Deep tunnelling of CD₃ in methyl cyanate

The CD₃ group of methyl cyanate (SMILES COC#N) turns about its C–O bond. In cm⁻¹, on 2π-periodic functions,

H = −3.53 d²/dφ² + V, V = 404(1 − cos 3φ)/2 + (1 − cos 6φ)/2.

V was fitted to MP2/def2-TZVPP energies along a relaxed scan, and F = 3.53 comes from the reduced moment of inertia; the rounded numbers define H.

The ground state, of energy E₀, has period 2π/3. The lowest level whose state gains a phase exp(2πi/3) over that angle lies higher by δ. Bound δ without subtracting two energies. All claims are about this model, not about experiment.

Bounds on E₀, δ and the integrals M and R are rounded outwards (lower ones down, upper ones up), but the tabulated q± and ψ± to the nearest. Ratios, percentages and bounds on δ come from the printed numbers.

Put θ = 3φ, let ψ be the ground state, and write M = ∫ψ² dθ and R = ∫ψ⁻² dθ over one period. Write the other state as fψ, with f(θ + 2π) = exp(2πi/3)f(θ). Then δ = min 31.77∫ψ²|f′|²/∫ψ²|f|². Over any period f changes by √3|f|, so by Cauchy–Schwarz 3|f|² ≤ R∫ψ²|f′|², and δ ≥ 95.31/(MR). Since 4·1 < 404, V rises all the way from θ = 0 to π, and ψ falls. Now try f = 1 + (exp(2πi/3) − 1)t, with t(θ) = R⁻¹∫₀^θ ψ⁻². It has |f|² = 1 − 3t(1 − t), and ψ²t ≤ θ/R up to π, so ∫ψ²|f|² ≥ M − 3π²/R and δ ≤ 95.31/(MR − 3π²).

A rough E₀ is enough. With c = cos θ, exp(1.66c) has local energy 115.4546 − 149.2618c + 86.54541c² ≥ 51, which is Barta's lower bound. The state cos^6(θ/2) has ⟨c⟩ = 6/7 and energy 31.77·6²/44 + 404/14 + 13/(7·8) ≈ 25.99 + 28.86 + 0.23. So 51 ≤ E₀ ≤ 55.1.

Start at the barrier top with ψ = 1, ψ′ = 0, and follow ψ″ = qψ, q = (V − E₀)/31.77, into the well. By Sturm's comparison a larger q makes ψ larger. On 6 steps of 30°, use q₊ = (max V − 51)/31.77 or q₋ = (min V − 55.1)/31.77, with values of ψ± at each step's end:

θ | V | q₋ | q₊ | ψ₋ | ψ₊
180° to 150° | 404.0 to 377.2 | 10.14 | 11.11 | 2.74 | 2.95
150° to 120° | 377.2 to 303.8 | 7.827 | 10.27 | 12.2 | 15.6
120° to 90° | 303.8 to 203.0 | 4.655 | 7.956 | 42.9 | 72.9
90° to 60° | 203.0 to 101.8 | 1.468 | 4.784 | 105 | 260
60° to 30° | 101.8 to 27.3 | −0.8746 | 1.597 | 168 | 647
30° to 0° | 27.3 to 0.0 | −1.734 | −0.7456 | held | 1060

The first entries are cosh(3.184π/6) and cosh(3.333π/6). ψ₋ is held constant from the step on which it would turn down, since the true ψ keeps rising. Integrating exactly, M ≤ 2∫ψ₊² ≤ 1050000 and R ≤ 2∫ψ₋⁻² ≤ 0.632, which already proves δ ≥ 0.000143 cm⁻¹. The table refines the steps, and its starred rows use 54.806 ≤ E₀ ≤ 54.809, from 9 plane waves and a Schur complement.

steps | M | R | δ | upper/lower | time
6 | [56700, 1050000] | [0.600, 0.632] | [0.000143, 0.00281] | 20 | 1 ms
20 | [169000, 445000] | [0.6024, 0.6109] | [0.000350, 0.000937] | 2.7 | 2 ms
100 | [236000, 324000] | [0.6036, 0.6082] | [0.000483, 0.000670] | 1.39 | 9 ms
500 | [252000, 304000] | [0.6039, 0.6078] | [0.000515, 0.000627] | 1.22 | 40 ms
2500 | [256000, 300000] | [0.6040, 0.6077] | [0.000522, 0.000617] | 1.18 | 200 ms
2500* | [258800, 260700] | [0.607393, 0.607431] | [0.0006018, 0.0006065] | 1.0078 | 200 ms
20000* | [259620, 259870] | [0.6074086, 0.6074158] | [0.00060380, 0.00060451] | 1.0012 | 1.4 s

At 2500 steps the rough E₀ accounts for 95% of ln(upper/lower). In the end E₀ is known to 0.003 cm⁻¹ and δ to 7.1×10⁻⁷, or 0.12% of itself; subtraction would need both levels to 9 digits (uncertified, it gives 0.00060410). Half a tunnelling period of the CD₃ group in methyl cyanate is about 2.8×10⁻⁸ s. Mathieu's deep-well formula 190.62·√(2/π)·s^(3/4)·exp(−4√s), with s = 404/31.77 ≈ 12.7164 and the term 1(1 − cos 6φ)/2 ignored, gives 0.000654, or 1.08 times the lower bound.

Gaps and ratios use the printed bounds unless stated. Intermediate decimals and uncertified values are each rounded from full precision. The final bounds are the row with 20000 steps, and the worked staircase is the first row.